The total spin of the ground state of a Heisenberg magnet on a ring of eight sites

Site i has spin sᵢ and spin vector Sᵢ (ħ = 1). How large can the total spin of a ground state be, and how much does a larger spin cost?
  H = 3S₁·S₂ + 2S₁·S₈ + 3S₂·S₃ + 2S₃·S₄ + 2S₄·S₅ + 2S₅·S₆ + 2S₆·S₇ + 2S₇·S₈, with all spins 1/2

Bounds are rounded outwards (lower ones down, upper ones up). Percentages come from the rounded numbers as printed.

First take 2a − 2b + c − d, where a = (1,2)(3,4)(5,6)(7,8), b = (1,8)(2,3)(4,5)(6,7), c = (1,2)(3,8)(4,5)(6,7), d = (1,4)(2,3)(5,6)(7,8) are products of singlets (↑↓ − ↓↑)/√2. Between two of them, Sᵢ·Sⱼ is −3/4 or 3/4 times the overlap if their bonds link i to j in an odd or even number of steps, and otherwise 0. So
  ⟨a|H|a⟩ = (3/4)(−3 − 2 − 2 − 2) = −27/4
  ⟨a|b⟩ = −1/8, ⟨a|H|b⟩ = (−3/32)(−3 − 2 − 3 − 2 − 2 − 2 − 2 − 2) = 27/16
  ⟨a|c⟩ = 1/4, ⟨a|H|c⟩ = (3/16)(−3 − 2 − 2 − 2 − 2 − 2) = −39/16
  ⟨a|d⟩ = −1/2, ⟨a|H|d⟩ = (−3/8)(−3 − 3 − 2 − 2 − 2) = 9/2
  ⟨b|H|b⟩ = (3/4)(−2 − 3 − 2 − 2) = −27/4
  ⟨b|c⟩ = −1/2, ⟨b|H|c⟩ = (−3/8)(−3 − 2 − 3 − 2 − 2) = 9/2
  ⟨b|d⟩ = 1/4, ⟨b|H|d⟩ = (3/16)(−2 − 3 − 2 − 2 − 2 − 2) = −39/16
  ⟨c|H|c⟩ = (3/4)(−3 − 2 − 2) = −21/4
  ⟨c|d⟩ = −1/8, ⟨c|H|d⟩ = (−3/32)(−3 − 2 − 3 − 2 − 2 − 2 − 2 − 2) = 27/16
  ⟨d|H|d⟩ = (3/4)(−3 − 2 − 2) = −21/4
and ⟨H⟩ = [4·(−27/4) − 8·(27/16) + 4·(−39/16) − 4·(9/2) + 4·(−27/4) − 4·(9/2) + 4·(−39/16) − 21/4 − 2·(27/16) − 21/4]/[4 − 8·(−1/8) + 4·(1/4) − 4·(−1/2) + 4 − 4·(−1/2) + 4·(1/4) + 1 − 2·(−1/8) + 1] = −365/46 ≤ −7.9347.

If the spins of two groups of sites add up to p ≥ q, the scalar product of their spin vectors is at least −q(p + 1). Two groups of sites whose spins add up to p and q have, at total spin S, a scalar product of at least [S(S+1) − p(p+1) − q(q+1)]/2. When a block's field μ equals one of its allowed values of S, S(S+1)/2 − μS is least there. A multiplet of spin 2 or more has a member with Σᵢ Sᵢᶻ ≥ 2. On it, write H as the sum of the left sides in
  2[S₁·S₂ − (S₁ + S₂)ᶻ] ≥ 2[(2 − 2·(3/4))/2 − 1] = −3/2
  2[S₁·S₈ − (S₁ + S₈)ᶻ] ≥ −3/2
  2[S₂·S₃ − (S₂ + S₃)ᶻ] ≥ −3/2
  2[S₃·S₄ − (S₃ + S₄)ᶻ] ≥ −3/2
  2[S₄·S₅ − (S₄ + S₅)ᶻ] ≥ −3/2
  2[S₅·S₆ − (S₅ + S₆)ᶻ] ≥ −3/2
  2[S₆·S₇ − (S₆ + S₇)ᶻ] ≥ −3/2
  2[S₇·S₈ − (S₇ + S₈)ᶻ] ≥ −3/2
  S₂·(S₁ + S₃) ≥ −(1/2)·2 = −1
  4Σᵢ Sᵢᶻ ≥ 8
The shared terms add up: 2 + 1 = 3 for S₁·S₂, S₂·S₃; −2 − 2 + 4 = 0 for S₁ᶻ, S₂ᶻ, S₈ᶻ, S₃ᶻ, S₄ᶻ, S₅ᶻ, S₆ᶻ, S₇ᶻ. So its energy is at least −5.

Every ground state therefore has spin at most 1, and reaching spin 2 costs at least −5 + 365/46 = 135/46 ≥ 2.9347. Numerically (uncertified) the two energies are −8.234 and −4.314, so that is 75% of the true cost.